Bounds from concavity in the periodic Anderson model on the comb at n = 3/2

Spin-½ electrons move on an infinite one-dimensional lattice with sites A and B in each cell. Each site i also has a second orbital, labelled i′. Each cell's bonds, with the far end's cell offset in brackets, are of two types:
  α (backbone): A–A(1), with t = 1
  β (teeth): A–B, with t = 0.5
Coordination numbers are 3 for A, and 1 for B.

  H = −Σ_bonds t T_ij + Σ_sites [U₂ d_i′ + ε′ n_i′ − v T_ii′],

with T_ij = Σ_σ (c†_iσ c_jσ + h.c.), n_i = n_i↑ + n_i↓ and d_i = n_i↑ n_i↓. Here U₂ = 6, ε′ = −3 and v = 2. There are n = 3/2 electrons per site, or 3 per cell, and e is the ground-state energy per site. Let x = 0.5 be the hopping on the β bonds. What do energy bounds at other values of x prove about w = ⟨∂H/∂x⟩ per site, in any ground state at x = 0.5?

Bounds on e and w are rounded outwards (lower ones down, upper ones up). Gaps come from the printed numbers.

Here w = −0.5⟨T_ij on β bonds⟩, averaged over equivalent terms. The ground state at x = 0.5 is a trial state at any other x, so e(x) ≤ e(0.5) + (x − 0.5)w. A lower bound at a larger x therefore limits w from below, and one at a smaller x from above.

Lower bounds come from Anderson's argument. In a symmetry-averaged state equivalent terms have equal means, so one cell of H − μ Σ (n_i + n_i′) has the same mean as any cluster operator h with the same total coefficient for each type of term. That mean is at least the lowest level of h over all particle numbers, or the sum of these if several clusters share h. The coefficients are optimized on the sites A0 A1 (I) and A0 B0 (II), and then on A0 A1 B1 A2, there with T_ij and S_i·S_j allowed on further pairs (S_i the spin at i), in 7 s a point. Sites are named by position, so B1 is site B of cell 1. Upper bounds are from matrix-product states of bond dimension up to 56. The gap between the two is given relative to the energy that the upper bound gains over uncorrelated sites, filled at random so as to minimize just the on-site terms.

At x = 0.5, with sites numbered from 1 as listed, the coefficients on two sites, at μ = −1.83, round to
  h on I = −1.64(T_11′ + T_22′)/2 − T_12 + 5.15(d_1′ + d_2′)/2 − 1.1(n_1′ + n_2′)/2 + 1.51(n_1 + n_2)/2.
  h on II = −0.36 T_11′ − 2 T_22′ − 0.5 T_12 + 0.85 d_1′ + 6 d_2′ − 0.07 n_1′ − 1.17 n_2′ + 0.32 n_1 + 1.83 n_2.
With 0, 1, 2, … electrons the lowest levels are about 0.00, −1.23, −2.32, −2.740, −2.51, −1.24, 0.67, 3.25, 5.97 on I; 0.00, −2.19, −2.66, −2.801, −2.61, −1.84, −0.84, 2.83, 8.67 on II. The proved minima give e ≥ [−2.7404 − 2.8008 − 1.83 × 3]/2 = −5.5156.

At x = 1, the coefficients on two sites, at μ = −1.8, round to
  h on I = −1.39(T_11′ + T_22′)/2 − T_12 + 4.57(d_1′ + d_2′)/2 − 1.02(n_1′ + n_2′)/2 + 1.29(n_1 + n_2)/2.
  h on II = −0.61 T_11′ − 2 T_22′ − T_12 + 1.43 d_1′ + 6 d_2′ − 0.18 n_1′ − 1.2 n_2′ + 0.51 n_1 + 1.8 n_2.
The levels are about 0.00, −1.13, −2.14, −2.561, −2.40, −1.28, 0.41, 2.70, 5.11 on I; 0.00, −2.28, −3.25, −3.564, −3.29, −2.03, −0.40, 3.45, 9.29 on II. The proved minima give e ≥ [−2.5606 − 3.5641 − 1.8 × 3]/2 ≥ −5.7624. Keeping more decimals of the minima gives −5.7623.

The table's other lower bounds, including all those on 4 sites, come from separate certificates that are not shown. Unless stated otherwise, what follows uses the better lower bound in each row.
x | lower bound, 2 sites | lower bound, 4 sites | upper bound | uncorrelated sites | gap
0 | −5.3029 | −5.1693 | – | – | –
0.125 | −5.3523 | −5.1738 | – | – | –
0.25 | −5.4044 | −5.1865 | −5.1536 | −4.8860 | 12%
0.375 | −5.4589 | −5.2068 | – | – | –
0.5 | −5.5156 | −5.2339 | −5.2052 | −4.8860 | 9.0%
0.75 | −5.6351 | −5.3043 | – | – | –
1 | −5.7623 | −5.3906 | −5.3643 | −4.8860 | 5.5%
1.5 | −6.0374 | −5.5998 | – | – | –
2 | −6.3377 | −5.8432 | – | – | –

The chords from x = 0.5 are:
  to 0: w ≤ (−5.2052 + 5.1693)/0.5 ≤ −0.071
  to 0.125: w ≤ (−5.2052 + 5.1738)/0.375 ≤ −0.083
  to 0.25: w ≤ (−5.2052 + 5.1865)/0.25 ≤ −0.074
  to 0.375: w ≤ (−5.2052 + 5.2068)/0.125 ≤ 0.013
  to 0.75: w ≥ (−5.3043 + 5.2052)/0.25 ≥ −0.397
  to 1: w ≥ (−5.3906 + 5.2052)/0.5 ≥ −0.371
  to 1.5: w ≥ (−5.5998 + 5.2052) ≥ −0.395
  to 2: w ≥ (−5.8432 + 5.2052)/1.5 ≥ −0.426
So −0.371 ≤ w ≤ −0.083, from x = 1 and 0.125. The trial state has −0.250 (uncertified). With two sites the range is −0.755 to 0.196. The short chord to 0.75 is not the best, and over so small a step the gap 0.0287 amounts to 0.11 in w.

At x = 0.25 the best chords go to 0.75 and 0: w ≥ (−5.3043 + 5.1536)/0.5 ≥ −0.302 and w ≤ (−5.1536 + 5.1693)/0.25 ≤ 0.063, against −0.156 in the trial state.
At x = 1 the best chords go to 1.5 and 0.5: w ≥ (−5.5998 + 5.3643)/0.5 ≥ −0.471 and w ≤ (−5.3643 + 5.2339)/0.5 ≤ −0.260, against −0.376 in the trial state.
These two ranges overlap, so they do not prove that w changes at all. Concavity also fills in the table: e(0.625) is at least the average of −5.2339 and −5.3043, so at least −5.2691, and at most −5.2052 + 0.125 × (−0.083) ≤ −5.2155.